Certifying the spin gap of an acyclic C₁₂H₁₄ non-Kekulé diradical in the Hubbard model

The molecule is C₁₂H₁₄, with the SMILES [CH2]C=CC(C=CC=C)=CC([CH2])=C. Its 12 carbons, numbered in that order, have one π orbital each, and the 11 bonds are 1–2–…–8, 9–10–11, 4–9 and 10–12. The Hamiltonian is H = −t Σ hᵢⱼ + U Σ nᵢ↑nᵢ↓, where hᵢⱼ = Σσ (c†ᵢσ cⱼσ + h.c.) hops along a bond. Here t = 1 and U = 6, so energies are in units of t.

For 12 π electrons in this finite lattice model, E(S) is the lowest energy with total spin S. Which spin lies lowest, and by how much?

Bounds are rounded outwards (lower ones down, upper ones up). Gaps and ratios come from the rounded numbers.

The Hückel levels are ±2.124, ±1.677, ±1.524, ±1.072, ±0.455 and 0 (twice), so 12 free electrons leave an open shell, with two in the two orbitals at 0. That level is spanned by |1⟩ − |3⟩ + |9⟩ − |11⟩ and |1⟩ − |3⟩ + |9⟩ − |12⟩. Atoms 1, 3, 5, 7, 9, 11 and 12 form one sublattice, against five in the other, so Lieb's theorem gives S = 1, but not the size of the gap. The table has the first four of the seven possible spins.

S | multiplets | free electrons | E(S) ≤ (Lanczos vector)
0 | 226,512 | −13.70 | −4.484
1 | 382,239 | −13.70 | −4.590
2 | 196,625 | −12.79 | −4.305
3 | 44,044 | −10.65 | −3.531

The trial states suggest Δ = E(0) − E(1) ≈ 0.106, but a positive lower bound on Δ needs a lower bound on E(0) above −4.590. We minimize ⟨H⟩ over moments for which ⟨A†B⟩ is a positive semidefinite matrix, and verify the dual solution in interval arithmetic. The sector enters as ⟨A†Z⟩ = 0 for Z = Σnᵢ − 12 and the total Sᶻ − S and S⁺, which annihilate a multiplet's top state. Moments are averaged over particle–hole conjugation and the symmetry (11↔12). Rung 0 draws A and B from 1, cᵢσ, nᵢ, nᵢ↑nᵢ↓, cᵢ↑cᵢ↓ and the spins Sᵢ, and each later rung adds a family, all together with adjoints, spin-rotated images and i ↔ j.

rung | added | moments | seconds | E(0) ≥ | E(1) ≥ | Δ ≥ | Δ ≤
0 | – | 265 and 469 | 0.3 | −13.703 | −13.703 | −9.113 | 9.219
1 | nᵢ↓cᵢ↑ on the 12 atoms | 346 and 636 | 0.5 | −5.799 | −5.546 | −1.209 | 1.062
2 | Sᶻᵢcⱼ↑ + S⁻ᵢcⱼ↓ on the 11 bonds | 609 and 1194 | 1.8 | −5.039 | −4.956 | −0.449 | 0.472
3 | Sᶻᵢcₖ↑ + S⁻ᵢcₖ↓ on the 12 pairs i, k two bonds apart | 1062 and 2152 | 6.8 | −4.776 | −4.773 | −0.186 | 0.289
4 | Sᶻᵢ(nⱼ↓ − ½)cⱼ↑ + S⁻ᵢ(nⱼ↑ − ½)cⱼ↓ on the 11 bonds | 1607 and 3292 | 19 | −4.687 | −4.696 | −0.097 | 0.212
5 | c†ᵢσ cⱼσ′ and cᵢσ cⱼσ′ on the 11 bonds | 1909 and 3992 | 33 | −4.680 | −4.692 | −0.090 | 0.208

No rung proves Δ > 0: the last leaves 0.196 between the bounds on E(0), which is 1.8 times the expected gap. The differences of each rung's two lower bounds, −0.253, −0.083, −0.003, 0.009 and 0.012 from rung 1 on, are only estimates, and rungs 1, 2 and 3 have the sign opposite to the trial states'.

Fixing Sᶻ = 0 alone could never prove this order, since the triplet has such a component too. At rung 3 the bound with no condition on the spin is −4.805, against −4.776 for S = 0.

Some uncertified moments at rung 5, beside the symmetry-averaged trial states', are:

moment | S = 0, optimum | S = 0, trial | S = 1, optimum | S = 1, trial
⟨Sᶻ₁⟩ | 0.000 | 0.000 | 0.199 | 0.209
⟨Sᶻ₂⟩ | 0.000 | 0.000 | −0.092 | −0.117
⟨Sᶻ₃⟩ | 0.000 | 0.000 | 0.199 | 0.239
⟨Sᶻ₄⟩ | 0.000 | 0.000 | −0.110 | −0.145
⟨Sᶻ₅⟩ | 0.000 | 0.000 | 0.068 | 0.090
⟨Sᶻ₆⟩ | 0.000 | 0.000 | −0.049 | −0.085
⟨Sᶻ₇⟩ | 0.000 | 0.000 | 0.027 | 0.043
⟨Sᶻ₈⟩ | 0.000 | 0.000 | −0.028 | −0.062
⟨h₁₂⟩ | 0.877 | 0.804 | 0.907 | 0.948
⟨h₂₃⟩ | 0.774 | 0.821 | 0.739 | 0.673
⟨h₃₄⟩ | 0.734 | 0.492 | 0.762 | 0.743
⟨h₄₅⟩ | 0.645 | 0.592 | 0.640 | 0.566
⟨h₄₉⟩ | 0.796 | 0.936 | 0.769 | 0.753
⟨h₅₆⟩ | 0.951 | 0.937 | 0.947 | 0.952
⟨h₆₇⟩ | 0.634 | 0.588 | 0.640 | 0.581
⟨h₇₈⟩ | 0.984 | 1.010 | 0.983 | 1.016
electrons per orbital at −1.072 | 1.535 | 1.512 | 1.531 | 1.511
electrons per orbital at −0.455 | 1.351 | 1.347 | 1.344 | 1.362
electrons per orbital at 0.000 | 1.000 | 1.000 | 1.000 | 1.000
electrons per orbital at 0.455 | 0.649 | 0.652 | 0.656 | 0.638

For other values of U the first rungs give these lower bounds on Δ.

U | E(1) ≤ | E(0) ≤ | difference | rung 1 | rung 2 | rung 3
1 | −11.165 | −11.068 | 0.097 | −0.331 | −0.121 | −0.054
2 | −9.100 | −8.969 | 0.131 | −0.689 | −0.264 | −0.126
4 | −6.247 | −6.117 | 0.130 | −1.128 | −0.435 | −0.201
8 | −3.582 | −3.496 | 0.086 | −1.142 | −0.407 | −0.150
16 | −1.868 | −1.821 | 0.047 | −0.759 | −0.243 | −0.062